A two-dimensional donor in a disc with a magnetic field and a flux line: hypervirial bounds

In effective atomic units, H = ½(−i∇ + A)² − 1/r acts in the 2D continuum region r < 2, with ψ = 0 at r = 2. The vector potential A_φ = r + 0.5/r describes a uniform field B = 2 and a line of 0.5 flux quanta at the centre. States go as e^(imφ). The wave function is regular at r = 0. Use moments of the density to locate E, the second level with m = −2, and its force on the wall at r = R = 2, meaning −∂E/∂R at fixed potential. Levels are counted within that sector.

Bounds, including intermediate ones, are rounded outwards (lower ones down, upper ones up). Gaps come from the printed numbers.

Here ½(m/r + A_φ)² = 1.125/r² − 1.5 + ½r², so the kinetic energy has angular momentum 3/2. With r = 2x and e = 8E, u = √r × (radial function) obeys −u″ + Qu = eu, where Q = 2/x² − 4/x − 12 + 16x². Let ∫u² dx = 1 and w = u′(1)². For g(0) = 0, the commutator with g∂ + ∂g gives ⟨Dg⟩ = g(1)w, where Dg = ½g‴ + 2(e − Q)g′ − Q′g. So
  g = x: w = 2e + 4⟨1/x⟩ + 24 − 64⟨x²⟩
  g = x²: w = 4e⟨x⟩ − 4⟨1/x⟩ + 12 + 48⟨x⟩ − 96⟨x³⟩
  g = x³: w = 6e⟨x²⟩ − 5 + 20⟨x⟩ + 72⟨x²⟩ − 128⟨x⁴⟩
  g = x⁴: w = 8e⟨x³⟩ + 28⟨x²⟩ + 96⟨x³⟩ − 160⟨x⁵⟩
  g = x⁵: w = 10e⟨x⁴⟩ + 14⟨x²⟩ + 36⟨x³⟩ + 120⟨x⁴⟩ − 192⟨x⁶⟩
  g = x⁶: w = 12e⟨x⁵⟩ + 40⟨x³⟩ + 44⟨x⁴⟩ + 144⟨x⁵⟩ − 224⟨x⁷⟩
  g = x⁷: w = 14e⟨x⁶⟩ + 81⟨x⁴⟩ + 52⟨x⁵⟩ + 168⟨x⁶⟩ − 256⟨x⁸⟩
  g = x⁸: w = 16e⟨x⁷⟩ + 140⟨x⁵⟩ + 60⟨x⁶⟩ + 192⟨x⁷⟩ − 288⟨x⁹⟩
If Dg > 0 inside and g(1) ≤ 0, the two sides have opposite signs, so no level has that e. Dg is linear in e, so checking two energies excludes all between. The windows below are placed knowing the levels, from local-energy bounds.

g = x − 74x³ + 124x⁴ + 683x⁵ − 2476x⁶ + 3178x⁷ − 1845x⁸ + 409x⁹ has g(1) = 0 and
  x·Dg = e(2x − 444x³ + 992x⁴ + 6830x⁵ − 29712x⁶ + 44492x⁷ − 29520x⁸ + 7362x⁹) + 4 + 394x − 1480x² + 7642x³ − 62548x⁴ + 239906x⁵ − 469428x⁶ + 382048x⁷ + 228196x⁸ − 725224x⁹ + 531360x¹⁰ − 130880x¹¹.
At e = 15 that is 4 + 424x − 1480x² + 982x³ − 47668x⁴ + 342356x⁵ − 915108x⁶ + 1049428x⁷ − 214604x⁸ − 614794x⁹ + 531360x¹⁰ − 130880x¹¹, which stays above 1.4 on 0 < x < 1, coming closest near x = 0.60.
At e = 23 that is 4 + 440x − 1480x² − 2570x³ − 39732x⁴ + 396996x⁵ − 1152804x⁶ + 1405364x⁷ − 450764x⁸ − 555898x⁹ + 531360x¹⁰ − 130880x¹¹, which stays above 1.9 on 0 < x < 1, coming closest near x = 0.74.
This excludes 15 ≤ e ≤ 23.

g = x − 17x² + 183x³ − 1104x⁴ + 3502x⁵ − 6089x⁶ + 5878x⁷ − 2965x⁸ + 611x⁹ has g(1) = 0 and
  x·Dg = e(2x − 68x² + 1098x³ − 8832x⁴ + 35020x⁵ − 73068x⁶ + 82292x⁷ − 47440x⁸ + 10998x⁹) + 72 − 1095x + 2844x² + 31228x³ − 221840x⁴ + 605018x⁵ − 809620x⁶ + 271640x⁷ + 836204x⁸ − 1372792x⁹ + 853920x¹⁰ − 195520x¹¹.
At e = 25 that is 72 − 1045x + 1144x² + 58678x³ − 442640x⁴ + 1480518x⁵ − 2636320x⁶ + 2328940x⁷ − 349796x⁸ − 1097842x⁹ + 853920x¹⁰ − 195520x¹¹, which stays above 0.51 on 0 < x < 1, coming closest near x = 0.59.
At e = 36 that is 72 − 1023x + 396x² + 70756x³ − 539792x⁴ + 1865738x⁵ − 3440068x⁶ + 3234152x⁷ − 871636x⁸ − 976864x⁹ + 853920x¹⁰ − 195520x¹¹, which stays above 0.17 on 0 < x < 1, coming closest near x = 0.32.
This excludes 25 ≤ e ≤ 36.

Local-energy bounds show that the second level is the only one between e = 36 and 73, with the next Δ ≈ 57.9 higher. For each degree of g, linear programs extend chains of excluded windows inwards from those two values until the steps become small, each aimed part of the way to the known level and checked exactly. On what is left, any g with g(1) = 1 puts w between the extremes of Dg.
degree | new windows | e ≥ | e ≤ | gap/Δ | w ≥ | w ≤ | seconds
4 | 0 | 36 | 73 | 0.64 | – | – | 0.05
6 | 0 | 36 | 73 | 0.64 | – | – | 0.06
8 | 0 | 36 | 73 | 0.64 | – | – | 0.09
10 | 4 | 39 | 73 | 0.59 | – | – | 0.2
12 | 14 | 41.8 | 46.1 | 0.074 | 94.8 | 103.3 | 0.6
14 | 14 | 43.55 | 44.16 | 0.011 | 98.2 | 99.5 | 0.7
16 | 14 | 43.717 | 43.755 | 6.6e-4 | 98.575 | 98.649 | 0.9
The best of these give 5.4646 ≤ E ≤ 5.4694, and the force w/(2R³) = w/16 lies between 6.1609 and 6.1656.

The eigenfunction has e ≈ 43.74, ⟨1/x⟩ ≈ 2.413, ⟨x⟩ ≈ 0.5412 and ⟨x²⟩ ≈ 0.3518 (uncertified), so the first relation reads w ≈ 87.48 + 9.65 + 24.00 − 22.52 ≈ 98.6.